Band bottom of a centred rectangular array of antidots with plane group cm

A particle in the infinite continuum has H = −∇²/(4π²) + V. The cell is spanned by perpendicular vectors of lengths 1 and 1.5, with the extra translation (1/2, 1/2). With centres in fractional coordinates, V = 4 in discs of radius 0.09 centred at (0.2, 1/4) and (0.3, 3/4); V = 8 in a disc of radius 0.13 centred at (0, 0); and V = 0 elsewhere. Bound its least energy E₀.

Bounds are rounded outwards (lower ones down, upper ones up), and each term in a sum's upper bound is rounded up. Percentage widths come from the printed numbers.

The discs fill f = 4×π×0.09²/1.5 ≈ 0.06786 and 2×π×0.13²/1.5 ≈ 0.07079 of the cell. So ⟨V⟩ ≈ 0.83776, its variance is σ² ≈ 4.914, and 0 ≤ E₀ ≤ 0.838. Wave vectors are listed in the reciprocal basis, so exp(2πi G·r) is periodic for integers G = (h, j) with h + j even, and |G|² = h² + (4/9)j². The ground state is periodic, and every wave but the constant has kinetic energy t = |G|² ≥ 13/9. Temple's bound is ⟨V⟩ − σ²/(13/9 − ⟨V⟩) ≥ −7.27, no better than min V. Capping all those t at 13/9 lowers H to 13/9 + V minus 13/9 times the projector on the constant. So E is a lower bound if 13/9 + V − E is positive, with harmonic mean at least 13/9. At E = 0.162 that mean is 1/(0.06786/(13/9 + 3.838) + 0.07079/(13/9 + 7.838) + 0.86135/(13/9 − 0.162)) ≈ 1.4448.

The Fourier coefficients are V(G) = Σ V f F S, where F = 2J₁(x)/x at x = 2π|G| × radius, and S is the mean of exp(−2πi G·r) over the centres. Let w sum |V(G)|² over a set of equivalent G, so that by Parseval the w total σ². Off the constant, H ≥ t, so by the Schur complement any E below 13/9 with Σ w/(t − E) ≤ ⟨V⟩ − E is a lower bound. Try E = −0.3, with F and w calculated from unrounded values:

G | count | t | x | F | S | w | w/(t + 0.3) ≤
(1, 1) | 4 | 13/9 | 0.68, 0.98 | 0.943, 0.884 | −0.309i, 1 | 1.0282 | 0.5895
(0, 2) | 2 | 16/9 | 0.75, 1.09 | 0.931, 0.859 | −1, 1 | 0.1093 | 0.0527
(2, 0) | 2 | 4 | 1.13, 1.63 | 0.848, 0.702 | −0.809, 1 | 0.08902 | 0.0208
(1, 3) | 4 | 5 | 1.26, 1.83 | 0.813, 0.637 | 0.309i, 1 | 0.5393 | 0.1018
(2, 2) | 4 | 52/9 | 1.36, 1.96 | 0.786, 0.590 | 0.809, 1 | 1.026 | 0.1689
(0, 4) | 2 | 64/9 | 1.51, 2.18 | 0.741, 0.513 | 1, 1 | 0.4840 | 0.0654
(3, 1) | 4 | 85/9 | 1.74, 2.51 | 0.667, 0.394 | 0.809i, 1 | 0.2850 | 0.0293
(2, 4) | 4 | 100/9 | 1.88, 2.72 | 0.617, 0.319 | −0.809, 1 | 0.00821 | 0.0008

The remaining 1.345, or 27% of σ², has t ≥ 109/9 and adds at most 0.1084. The total, 1.1376, is under ⟨V⟩ − E ≥ 1.1377, so E₀ ≥ −0.3, which is worse than 0.162, and even than min V.

Now keep all waves below t = Λ, and write [g] for a function's matrix in them. Schur's bound subtracts ([V²] − [V]²)/(Λ − E) from [V]. Capping the kinetic energy at Λ replaces [V] by [1/(Λ + V − E)]⁻¹ − Λ + E, since a positive g is at least [1/g]⁻¹. Either way, E is a lower bound if t plus that matrix has no eigenvalue below E.

waves | Λ | Ritz (upper) | Schur | capped | width/(⟨V⟩ − E₀) | time
1 | 13/9 | 0.84 | −1.10 | 0.16 | 144% | 5 ms
7 | 4 | 0.46 | −0.14 | 0.28 | 38% | 8 ms
23 | 100/9 | 0.377 | 0.337 | 0.347 | 6.4% | 9 ms
69 | 277/9 | 0.3700 | 0.3606 | 0.3617 | 1.8% | 34 ms
201 | 85 | 0.3676 | 0.3656 | 0.3656 | 0.42% | 0.2 s
597 | 256 | 0.36699 | 0.36663 | 0.36664 | 0.074% | 3.4 s

So 0.36664 ≤ E₀ ≤ 0.36699. From 69 waves on, the width falls about as Λ^−1.5. The Ritz state has kinetic energy 0.19, and 2.9% and 0.70% of its weight in the two sets of discs, which fill 6.8% and 7.1%.

Second-order perturbation theory has Σw/t ≈ 0.7118 + 0.0615 + 0.0223 + 0.1079 + 0.1776 + 0.0681 + 0.0302 + 0.0007, plus at most 0.1111. Its energy, in [−0.454, −0.342], is provably too low.

At other strengths:

V scaled by | ⟨V⟩ | capped, one wave | E₀ from 201 waves
−1 | −0.838 | −6.680 | [−4.072, −4.051]
0.25 | 0.209 | 0.103 | [0.1553, 0.1556]
1 | 0.838 | 0.162 | [0.3656, 0.3676]
4 | 3.351 | 0.189 | [0.5733, 0.5815]